The hyperfine ground state of a vacancy with 12 nuclei

A spin 1, S₁, has H = Σ A S₁·I (model values, MHz) with 3 × ¹¹B (I = 3/2, A = 30), 3 × ¹¹B (I = 3/2, A = 5), 3 × ¹¹B (I = 3/2, A = 4) and 3 × ¹¹B (I = 3/2, A = 1). Bound the lowest energy E₀.

Bounds are rounded outwards (lower ones down, upper ones up), term by term in the sums for δ. Errors come from the printed bounds.

E₀ is at least the sum of the minima of H's parts, and for spins a ≤ b a dot product lies between −a(b+1) and ab. Nucleus by nucleus, E₀ ≥ −3×30×1×(3/2 + 1) − 3×5×1×(3/2 + 1) − 3×4×1×(3/2 + 1) − 3×1×1×(3/2 + 1) = −300.

Call the groups' total spins S₂ to S₅. A star of bonds has no sign problem, so by Perron–Frobenius the ground state has each at its largest size, K = 3×3/2 = 9/2 for S₂, 3×3/2 = 9/2 for S₃, 3×3/2 = 9/2 for S₄ and 3×3/2 = 9/2 for S₅. Lieb–Mattis gives its total spin, S = |9/2 + 9/2 + 9/2 + 9/2 − 1| = 17. The collinear state gives E₀ ≤ −1×(30×9/2 + 5×9/2 + 4×9/2 + 1×9/2) = −180, and group by group E₀ ≥ −30×1×(9/2 + 1) − 5×1×(9/2 + 1) − 4×1×(9/2 + 1) − 1×1×(9/2 + 1) = −220.

Slice the couplings into nested layers, each with one coupling to a sum of spins S(…):
  25 S₁·S₂ ≥ −25×1×(9/2 + 1) = −137.5
  S₁·S(2,3) ≥ −1×1×(9 + 1) = −10
  3 S₁·S(2,3,4) ≥ −3×1×(27/2 + 1) = −43.5
  S₁·S(2,3,4,5) ≥ −1×1×(18 + 1) = −19
So E₀ ≥ −210.

Split S₁ into 2 spins 1/2, and minimize each alone. For spin 1/2 and A > 0 the ground state has every group up and the central spin down, mixed with single flip-flops. Its energy is −ΣAK/2 − δ, where the secular equation reads δ = Σ A²K/(2ΣAK + 2δ − A). Here 2ΣAK = 360 and A²K = 30²×9/2 = 4050, 5²×9/2 = 112.5, 4²×9/2 = 72, 1²×9/2 = 4.5. The right side falls with δ, so upper and lower bounds alternate, starting from half the largest A:
  δ ≤ 15 gives δ ≥ 4050/360 + 112.5/385 + 72/386 + 4.5/389 ≥ 11.25 + 0.29 + 0.18 + 0.01 = 11.73
  δ ≥ 11.73 gives δ ≤ 4050/353.46 + 112.5/378.46 + 72/379.46 + 4.5/382.46 ≤ 11.46 + 0.3 + 0.19 + 0.02 = 11.97
  δ ≤ 11.97 gives δ ≥ 4050/353.94 + 112.5/378.94 + 72/379.94 + 4.5/382.94 ≥ 11.442 + 0.296 + 0.189 + 0.011 = 11.938
  δ ≥ 11.938 gives δ ≤ 4050/353.876 + 112.5/378.876 + 72/379.876 + 4.5/382.876 ≤ 11.445 + 0.297 + 0.19 + 0.012 = 11.944
So E₀ ≥ −2×(360/4 + 11.944) = −203.888.

From above, couple spins of sizes a and b to c (a ⊗ b → c), step by step. In a coupled state Sᵢ acts as gᵢS(X) (projection theorem), with g = 1 at first. Joining X to Y adds the energy G times the product S(X)·S(Y), where G = Σ A gᵢgⱼ over the bonds between them:
  Align S(3,4,5) to 27/2: g = 1/3.
  S₁ with S₂, 1 ⊗ 9/2 → 7/2: product (15.75 − 2 − 24.75)/2 = −5.5, G = 30, energy −165; g scales by (2 − 5.5)/15.75 = −2/9 and 11/9.
  S(1,2) with S(3,4,5), 7/2 ⊗ 27/2 → 17: product (306 − 15.75 − 195.75)/2 = 47.25, G = 5×(−2/9)×(1/3) + 4×(−2/9)×(1/3) + 1×(−2/9)×(1/3) = −20/27, energy −35.
So E₀ ≤ −165 − 35 = −200, with S = 17.

Diagonalizing 15 states certifies −203.53 ≤ E₀ ≤ −203.52 MHz. Measured from the upper end, and relative to the 23.52 that it gains below the collinear state, the errors are 410% for nuclei, 70% for groups, 28% for layers, 1.6% for δ and 15% for the coupled state. At total Sᶻ = 17, ⟨Sᶻ⟩ ≈ −0.869 for S₁, 4.375 for S₂, 4.497 for S₃, 4.498 for S₄ and 4.500 for S₅, which add up to it apart from rounding.